Contact forces on a line: energy bounds for AAABC with masses 1 : 6 : 2

Particles on a continuous line, at zero total momentum, have H = Σpᵢ²/2mᵢ − Σgᵢⱼ δ(xᵢ − xⱼ), with ħ = 1, masses m_A = 1, m_B = 6 and m_C = 2, and couplings g_AA = −1, g_AB = 4, g_AC = 0 and g_BC = 1. Like particles are bosons. Bound the bottom E of the spectrum of AAABC, and test its stability.

Bounds given as decimals are rounded outwards (lower ones down, upper ones up), and decimal values of ε down. Percentages come from the printed numbers.

Pairs. If the kinetic energy is shared out as Σaᵢⱼpᵢⱼ², with pᵢⱼ conjugate to xᵢ − xⱼ, each attractive pair contributes at least −g²/4a. With μ the reduced mass, the naive a = 1/(8μ) drops the pairs' overall motion, and Hall and Post's a = (mᵢ + mⱼ)/(2μΣm) does not. Their optimized version also mixes spectators' momenta into each pᵢⱼ (particles are numbered alphabetically). Percentages are gaps to the best upper bound, relative to its size.
The attractive pairs AB and BC get a = (7/48, 1/12) and E ≥ 3 × (−192/7) − 3 = −597/7 (411%), or a = (49/132, 8/33) and E ≥ 3 × (−528/49) − 33/32 ≥ −33.36 (100%). With p₁₄ = (p₁ − p₄)/2 − (37/86)(p₂ + p₃) − (33/86)p₅ and p₄₅ = (p₄ − p₅)/2 + (47/99)(p₁ + p₂ + p₃), the shares can be a = (0.5770, 0.2985), rounded down, and E ≥ −21.64 (30%).

Orderings. Cut space into the orderings of the particles, and split each contact's g into shares y and y′ for the two orderings that meet there. In one ordering, give the particles numbers u that step up by y from left to right. Completing the squares |∂ᵢΨ + 2mᵢuᵢΨ|², with Σmu shifted to 0, absorbs those shares and leaves the energy ε = −2[Σmu² − (Σmu)²/Σm], so E ≥ min ε. One choice is y = g/2. Another is Barta's, 2mᵢuᵢ = −∂ᵢ ln ψ for ψ = exp(−Σκᵢⱼ|xᵢ − xⱼ|) with κ = μg, and then ε is ψ's local energy. Mirror images are counted together.
Here κ = −1/2 (AA), 24/7 (AB), 0 (AC) and 3/2 (BC).
ordering | ε for y = g/2 | 2mu from ψ | its ε
AAABC | −146/11 | −17/7, −24/7, −31/7, 123/14, 3/2 | −25.63
AAACB | −20/11 | −17/7, −24/7, −31/7, −3/2, 165/14 | −30.78
AABAC | −389/11 | −17/7, −24/7, 27/14, 17/7, 3/2 | −12.65
AABCA | −146/11 | −17/7, −24/7, 27/14, 3/2, 17/7 | −12.65
AACAB | −221/11 | −17/7, −24/7, −3/2, −31/7, 165/14 | −30.78
AACBA | −104/11 | −17/7, −24/7, −3/2, 69/14, 17/7 | −14.37
ABAAC | −284/11 | −17/7, −69/14, 24/7, 17/7, 3/2 | −14.37
ABACA | −368/11 | −17/7, −69/14, 24/7, 3/2, 17/7 | −14.37
ACAAB | −158/11 | −17/7, −3/2, −24/7, −31/7, 165/14 | −30.78
BAAAC | −119/11 | −165/14, 31/7, 24/7, 17/7, 3/2 | −30.78
Halving is limited by AABAC, where u = (0, −1/2, 3/2, 7/2, 7/2) and E ≥ −2[101/2 − 19²/11] = −389/11 (112%). Barta's choice is limited by AAACB, and gives E ≥ −30.78 (84%).

Best shares. Maximizing min ε, with y + y′ ≥ g at each contact, is a convex problem, whose solution is rounded here. The last column compares its multipliers with the orderings' probabilities in the best one-term trial state, each rounded so that they add up to 1.
ordering | y | ε | probability
AAABC | −0.5, −0.5, 2.45, −0.12 | −17.13 | 0.127 / 0.107
AAACB | −0.5, −0.5, 1.34, 1.12 | −17.08 | 0.025 / 0.016
AABAC | −0.5, 1.97, 1.55, −1.19 | −17.16 | 0.206 / 0.241
AABCA | −0.5, 2.05, 0.26, 1.19 | −17.21 | 0.121 / 0.138
AACAB | −0.5, 0.9, −1.34, 2.44 | −17.20 | 0.033 / 0.020
AACBA | −0.5, 1.23, 0.74, 1.56 | −17.09 | 0.078 / 0.080
ABAAC | 1.51, 2.03, −0.5, −0.84 | −17.25 | 0.181 / 0.202
ABACA | 1.55, 1.95, −1.23, 0.84 | −17.25 | 0.108 / 0.116
ACAAB | 0.52, −0.9, −0.5, 2.45 | −17.11 | 0.045 / 0.029
BAAAC | 2.49, −0.5, −0.5, −0.52 | −17.15 | 0.076 / 0.051
So E ≥ −17.25, and with six decimals in y, E ≥ −17.18 (2.9%, 0.1 s).

Upper bounds. The state exp(−Σ c × gap between neighbours) is continuous if each rate c depends only on the two groups that the gap separates, and an ordering then has weight Π1/c, as does its mirror image.
Barta's ψ has c = 17/7 (A|AABC), 165/14 (B|AAAC), 3/2 (C|AAAB), 41/7 (AA|ABC), 103/14 (AB|AAC), 55/14 (AC|AAB) and 72/7 (BC|AAA), and the weighted mean of its unrounded ε gives E ≤ −16.31. Rates (2.8, 11, 1.6, 6.2, 7.4, 4.3, 9.7) give −16.59, and a sum of six such terms gives −16.70 (3.7 s).

Result. The same method bounds the fragments, whose energies are the break-up thresholds. For the whole cluster, −17.18 ≤ E ≤ −16.70. The thresholds obey E(AAAB) ≥ −16.39, E(AABC) ≥ −13.05, E(AAB) + E(AC) ≥ −12.25 and E(ABC) + E(AA) ≥ −7.64, and the rest are no lower than the last, so AAABC is stable by at least 0.31.